Slowest relaxation of a stirred mixture of 3 species

N particles react by
2A ⇌ A + C, k = 1 forward, 1 back
2A ⇌ B + C, k = 1 forward, 1 back
A + B ⇌ 2C, k = 1 forward, 1 back
A + C ⇌ 2B, k = 1 forward, 1 back
B + C ⇌ 2C, k = 1 forward, 1 back
at rates k·nn′/N, or k·n(n − 1)/N for like reactants. Bound the master equation's least nonzero decay rate Δ, over all compositions, as N → ∞.

All bounds are rounded outwards (lower ones down, upper ones up). The percentage width comes from the printed bounds.

Write dp/dt = −Hp/N. Detailed balance holds at A:B:C = 1:1:1, so H is similar to a sum of positive terms hᵢⱼ, one for each pair of particles. Two particles: H = [[4,0,−1,0,−1,0], [0,1,0,0,0,−2], [−2,0,2,−2,0,0], [0,0,−1,2,0,0], [−2,0,0,0,2,−2], [0,−1,0,0,−1,4]] on AA,AB,AC,BB,BC,CC. So a pair term has norm at most 5.646.

Upper bounds. The fractions obey a′ = −3a² − ab + b² + 2bc + c², b′ = a² − ab + 2ac − 2b² − 2bc + 2c², c′ = 2a² + 2ab − 2ac + b² − 3c². Near an equilibrium, linear observables are eigenfunctions up to an error of order 1/√N, so each nonzero eigenvalue x of the linearized dynamics is at least Δ. Its matrix is minus the Jacobian. For example, by composition A:B:C,
1:1:1 has [[7,−3,−4], [−3,7,−4], [−4,−4,8]]/3, x(3x − 10)(x − 4) = 0, so Δ ≤ 10/3.

Lower bounds. H² sums products of pair terms that coincide (≥ 0), share one particle (T) or are disjoint (R ≥ 0). If T + tR ≥ κH for n particles and some fixed t, averaging over the n-subsets of N particles gives T + tR(n − 3)/(N − 3) ≥ κH(N − 2)/(n − 2). For large N the left side is at most H², so Δ ≥ κ/(n − 2). For n = 3, κ is the least generalized eigenvalue away from the zero mode. On the class of connected states on which H acts:
AAA,AAB,AAC,ABB,ABC,ACC,BBB,BBC,BCC,CCC: H = [[12,0,−2,0,−1,0,0,0,0,0], [0,6,0,0,−1,−2,0,−2,0,0], [−6,0,8,−2,0,−2,0,0,−2,0], [0,0,−2,4,0,0,0,0,−2,0], [−6,−2,0,0,5,−2,−6,0,0,−6], [0,−2,−2,0,−1,8,0,−2,0,0], [0,0,0,0,−1,0,6,0,0,0], [0,−2,0,0,0,−2,0,6,−2,0], [0,0,−2,−2,0,0,0,−2,8,−6], [0,0,0,0,−1,0,0,0,−2,12]], T = [[102,2,−28,2,−11,4,6,0,4,6], [6,20,4,0,−5,−12,0,−8,2,6], [−84,4,52,−12,6,−20,0,6,−16,6], [6,0,−12,12,0,4,0,0,−10,12], [−66,−10,12,0,28,−10,−42,4,8,−72], [12,−12,−20,4,−5,42,6,−16,4,6], [6,0,0,0,−7,2,24,0,0,6], [0,−8,6,0,2,−16,0,26,−16,12], [12,2,−16,−10,4,4,0,−16,52,−84], [6,2,2,4,−12,2,6,4,−28,102]], κ = 0.3053
So Δ ≥ 0.305.

Lower bounds on Δ as n grows. Knabe's version uses only the n-particle gap ε and the pair term's norm, and the other columns are κ/(n − 2):
n | largest matrix | gap ε of H ≥ | Knabe (ε − 5.646)/(n − 2) | t = 0 | t = 1 | t = 100 | seconds
3 | 10 | 2.196 | none | 0.305 | 0.305 | 0.305 | 0.02
4 | 15 | 5.233 | none | 0.743 | 1.53 | 3.3274 | 0.02
5 | 21 | 9.351 | 1.235 | 1.14 | 2.38 | 3.3306 | 0.02
7 | 36 | 19.76 | 2.8228 | 1.54 | 3.250 | 3.3319 | 0.03
10 | 66 | 29.77 | 3.0155 | 1.77 | 3.279 | 3.33256 | 0.04
15 | 136 | 46.45 | 3.13 | 1.89 | 3.299 | 3.33288 | 0.09
25 | 351 | 79.79 | 3.22 | 1.96 | 3.313 | 3.33308 | 0.6

So 3.33308 ≤ Δ ≤ 10/3, a width of 0.0076% of the upper bound. A worst state (uncertified) at n = 25, t = 100 has mean composition 34:34:32%, against 33:33:33% (100% in all before rounding) for the best equilibrium above.